OH⁸⁺ at a bond length of 0.15: a two-sided bound from Temple's inequality, and the terms that raise the lower bound

An electron moves around two fixed nuclei on the z axis: A, of charge 8, at z = −0.075, and B, of charge 1, at z = 0.075. Its distances are a from A and b from B. E is the ground-state energy. In atomic units, without the constant Coulomb energy between A and B,
  H = −∇²/2 + V, with V = −8/a − 1/b.
The task is to bound E from both sides, without a basis set. Proved bounds are rounded outwards at each step, starting from unrounded values. The window and the final percentages come from the printed energies, and a number after “at most” is rounded up.

Use the prolate spheroidal coordinates λ = 20(a + b)/3 and μ = 20(a − b)/3, and let p = λ² − μ², so that λ ≥ 1, −1 ≤ μ ≤ 1 and V = 280μ/(3p) − 120λ/p. The lowest state is unique and has no nodes, so it is a function of λ and μ. With Δ = ∇²,
  |∇λ|² = 1600(λ² − 1)/(9p), |∇μ|² = 1600(1 − μ²)/(9p), ∇λ·∇μ = 0, Δλ = 3200λ/(9p), Δμ = −3200μ/(9p).

Let E₁ be the next level among states of this form, or the start of their continuum if there is none. On these states (H − E)(H − E₁) ≥ 0, as no level lies between. For a trial state with mean ⟨H⟩ < E₁ and variance σ² = ⟨H²⟩ − ⟨H⟩², that gives
  ⟨H⟩ − σ²/(E₁ − ⟨H⟩) ≤ E ≤ ⟨H⟩ (Temple's inequality).
E₁ may be replaced by a proved lower bound that is still above ⟨H⟩, but not by a variational estimate, which is too high. So first bound E₁ from below.

Give the nuclei shares κ₁ and κ₂ of the kinetic energy, with κ₁ + κ₂ = 1. The two parts are hydrogen-like, with levels −32/(κ₁n²) and −1/(2κ₂n²) for n ≥ 1. At the best split, these add up to −(8/n₁ + 1/n₂)²/2. By Weyl's inequality, n₁ = n₂ = 1 bounds the lowest level, and n₁ = 2, n₂ = 1 the second. This proves E₁ ≥ −12.5.

That argument ignores how much the two nuclei's lowest orbitals overlap. The Birman–Schwinger principle uses it. Let T = (k² − ∇²)/2. The eigenvalues of T⁻¹(1/a) are 1/(kn) for n ≥ 1, and the largest belongs to the Sturmian exp(−ka). So in the inner product ⟨f|T|g⟩,
  kT⁻¹(8/a + 1/b) ≤ 9/2 + (8Π₁ + Π₂)/2,
where Π₁ and Π₂ project on the two nuclei's Sturmians. Their overlap is O = (1 + w) exp(−w), with w = 0.15k, so the second largest eigenvalue of 8Π₁ + Π₂ is Λ = 4.5 − √(12.25 + 8O²). At most one level lies below −k²/2 if 9/2 + Λ/2 ≤ k. Iterate, working from unrounded values and rounding k up:
  k | O | Λ | 9/2 + Λ/2
  5 | 0.8266 | 0.2909 | 4.6454
  4.65 | 0.8451 | 0.2617 | 4.6309
  4.64 | 0.8456 | 0.2609 | 4.6304
The condition holds at k = 4.64, which proves E₁ ≥ −10.8.

The better of these is E₁ ≥ −10.8. Now take ψ = P exp(−S). For any function g,
  H(g exp(−S)) = (Wg + ∇S·∇g − Δg/2) exp(−S), with W = V + ΔS/2 − |∇S|²/2.
The variance is the mean square of Hψ/ψ − ⟨H⟩, the deviation of the local energy. Each round shows how much of it lies in a few regions, but chooses its term by scanning a fixed list of 17 terms for P and 3 for S. A constant in a denominator is tried at two values, and the better is used. Terms are ranked by the lower bound that they give. The best term, one of the next four, the one with the lowest ⟨H⟩ and a few drawn at random are shortlisted and optimized more thoroughly, and the best of them is kept. A large variational calculation, which is no part of the proof, is done first to set the regions and the constants, to measure gains and to judge when to stop.
The tables below are only computed. Those of the shortlists use unrounded values, and leave out near-ties with the best. For each state that is kept, P is optimized again after S is rounded, and ⟨H⟩ and σ² are enclosed by quadrature with rigorous error bounds.

Start with S = 0.64λ + 0.55μ and P = 1. The local energy is
  W = −8192(λ² − 1)/(225p) − 242(1 − μ²)/(9p) − 56λ/(9p) − 40μ/(9p),
so its mean and variance follow from those of its terms, which are shown rounded:
  term | mean | covariances with the terms so far
  (λ² − 1)/p | 0.818199 | 0.04016
  (1 − μ²)/p | 0.181801 | −0.04016, 0.04016
  λ/p | 0.523647 | −0.04523, 0.04523, 0.1329
  μ/p | −0.099991 | 0.00886, −0.00886, −0.0716, 0.1031
Then ⟨H⟩ ≈ −37.49199 and σ² ≤ 2.26. Temple's correction is at most 2.26/26.6 ≤ 0.0850, which proves −37.5770 ≤ E ≤ −37.4919.

Round 1. Of five regions, which may overlap, those with the most variance are:
  region | probability | share of σ² | mean deviation there
  a < 0.06 | 8% | 22% | 0.5
  b < 0.1 | 8% | 62% | −0.7
  μ > 0.5 | 9% | 55% | −2.0
With S = αλ + βμ, some shortlisted terms for P have these values of ∇S·∇g − Δg/2:
  g = 1/(5 + λ): (1600α(1 − λ²)/(5 + λ)² + 1600λ/(5 + λ)² + 1600(1 − λ²)/(5 + λ)³)/(9p)
  g = μ²: (1600(3μ² − 1) + 3200β(μ − μ³))/(9p)
  g = 1/λ: (1600/λ³ + 1600α/λ² − 1600α)/(9p)
  g = μ⁵: (8000(3μ⁵ − 2μ³) + 8000β(μ⁴ − μ⁶))/(9p)
  g = μ²/λ: (1600(4μ² − 1)/λ − 1600μ²(λ² − 1)/λ³ + 3200β(μ − μ³)/λ − 1600αμ²(λ² − 1)/λ²)/(9p)
With all the parameters optimized again for each shortlisted term:
  term | its coefficient | ⟨H⟩ | σ² | lower bound
  1/(5 + λ) in P | no gain (meaning under about 1% of what is left to gain)
  μ² in P | 0.020 | −37.49547 | 0.225 | −37.5039
  1/λ in P | no gain
  μ⁵ in P | −0.0023 | −37.49284 | 2.15 | −37.5733
  μ² in S | −0.020 | −37.49545 | 0.228 | −37.5040
  μ²/λ in P | 0.017 | −37.49067 | 0.786 | −37.5201
Keep μ² in P. Rounded, S = 0.633λ + 0.532μ and P = 1 + 0.02μ².
Then ⟨H⟩ ≈ −37.495499 and σ² ≤ 0.227. Temple's correction is at most 0.227/26.6 ≤ 0.00854, which proves −37.50404 ≤ E ≤ −37.49549.

Round 2. Of five regions, which may overlap, those with the most variance are:
  region | probability | share of σ² | mean deviation there
  b < 0.1 | 8% | 26% | 0.21
  λ > 4.74 | 8% | 21% | 0.76
  μ > 0.5 | 9% | 19% | −0.01
With S = αλ + βμ, some shortlisted terms for P have these values of ∇S·∇g − Δg/2:
  g = λ²μ²: (1600(μ² − λ²) + 3200α(λ³μ² − λμ²) + 3200β(λ²μ − λ²μ³))/(9p)
  g = μ: (1600β(1 − μ²) + 1600μ)/(9p)
  g = λ³: (4800(λ − 2λ³) + 4800α(λ⁴ − λ²))/(9p)
With all the parameters optimized again for each shortlisted term:
  term | its coefficient | ⟨H⟩ | σ² | lower bound
  λ²μ² in P | −0.00051 | −37.495812 | 0.211 | −37.50370
  μ in P | −0.15 | −37.495526 | 0.152 | −37.50123
  1/(5 + λ) in P | −0.71 | −37.498401 | 0.0777 | −37.50131
  λ³ in P | −0.00024 | −37.496176 | 0.185 | −37.50310
  1/λ in P | −0.010 | −37.497993 | 0.0966 | −37.50161
Keep μ in P, although 1/(5 + λ) in P gives a lower ⟨H⟩. Rounded, S = 0.633λ + 0.38μ and P = 1 + 0.034μ² − 0.157μ.
Then ⟨H⟩ ≈ −37.495728 and σ² ≤ 0.148. Temple's correction is at most 0.148/26.6 ≤ 0.00557, which proves −37.50130 ≤ E ≤ −37.49572.

Round 3. Of five regions, which may overlap, those with the most variance are:
  region | probability | share of σ² | mean deviation there
  a < 0.06 | 8% | 15% | −0.15
  λ > 4.74 | 8% | 32% | 0.76
  μ < −0.92 | 8% | 13% | −0.06
With S = αλ + βμ, some shortlisted terms for P have these values of ∇S·∇g − Δg/2:
  g = 1/λ²: (4800/λ⁴ + 3200α/λ³ − 1600/λ² − 3200α/λ)/(9p)
  g = 1/(1 + λ): (1600α(1 − λ²)/(1 + λ)² + 1600λ/(1 + λ)² + 1600(1 − λ²)/(1 + λ)³)/(9p)
With all the parameters optimized again for each shortlisted term:
  term | its coefficient | ⟨H⟩ | σ² | lower bound
  μ⁵ in P | no gain
  1/λ in P | −0.010 | −37.4980427 | 0.0284 | −37.499105
  1/λ² in P | −0.0044 | −37.4975698 | 0.0491 | −37.499408
  1/(1 + λ) in P | −0.051 | −37.4984516 | 0.0110 | −37.498862
Keep 1/(1 + λ) in P. Rounded, S = 0.6415λ + 0.39μ and P = 1 + 0.0322μ² − 0.142μ − 0.051/(1 + λ).
Then ⟨H⟩ ≈ −37.4984524 and σ² ≤ 0.0111. Temple's correction is at most 0.0111/26.6 ≤ 4.18×10⁻⁴, which proves −37.498871 ≤ E ≤ −37.498452.

Round 4. Of five regions, which may overlap, those with the most variance are:
  region | probability | share of σ² | mean deviation there
  b < 0.1 | 8% | 18% | 0.04
  λ > 4.74 | 8% | 33% | 0.21
  μ > 0.5 | 9% | 22% | 0.12
With S = αλ + βμ, some shortlisted terms for P have these values of ∇S·∇g − Δg/2:
  g = λμ: (1600αμ(λ² − 1) + 1600βλ(1 − μ²))/(9p)
  g = λ²: (1600(1 − 3λ²) + 3200α(λ³ − λ))/(9p)
With all the parameters optimized again for each shortlisted term:
  term | its coefficient | ⟨H⟩ | σ² | lower bound
  μ² in S | 0.0023 | −37.4984626 | 0.0106 | −37.498860
  μ⁵ in P | 0.00020 | −37.4984624 | 0.0106 | −37.498858
  λμ in P | −0.0018 | −37.4984902 | 0.00786 | −37.498785
  μ⁴ in S | −0.00033 | −37.4984491 | 0.0105 | −37.498844
  λ² in P | −0.00090 | −37.4985815 | 0.00496 | −37.498767
Keep λ² in P. Rounded, S = 0.637λ + 0.386μ and P = 1 + 0.0329μ² − 0.1474μ − 0.038/(1 + λ) − 0.0009λ².
Then ⟨H⟩ ≈ −37.4985827 and σ² ≤ 0.00496. Temple's correction is at most 0.00496/26.6 ≤ 1.87×10⁻⁴, which proves −37.498770 ≤ E ≤ −37.498582.
The last table's best bound is within the search's tolerance of the large calculation's E, so stop here.

The window is 1.9×10⁻⁴ wide, at most 5.1×10⁻⁶ of the binding energy below the continuum at 0. The large variational calculation gives E ≈ −37.498674 and E₁ ≤ −10 (computed). So 51% of the window lies below E, and a better bound on E₁ could cut Temple's correction by at most 3%.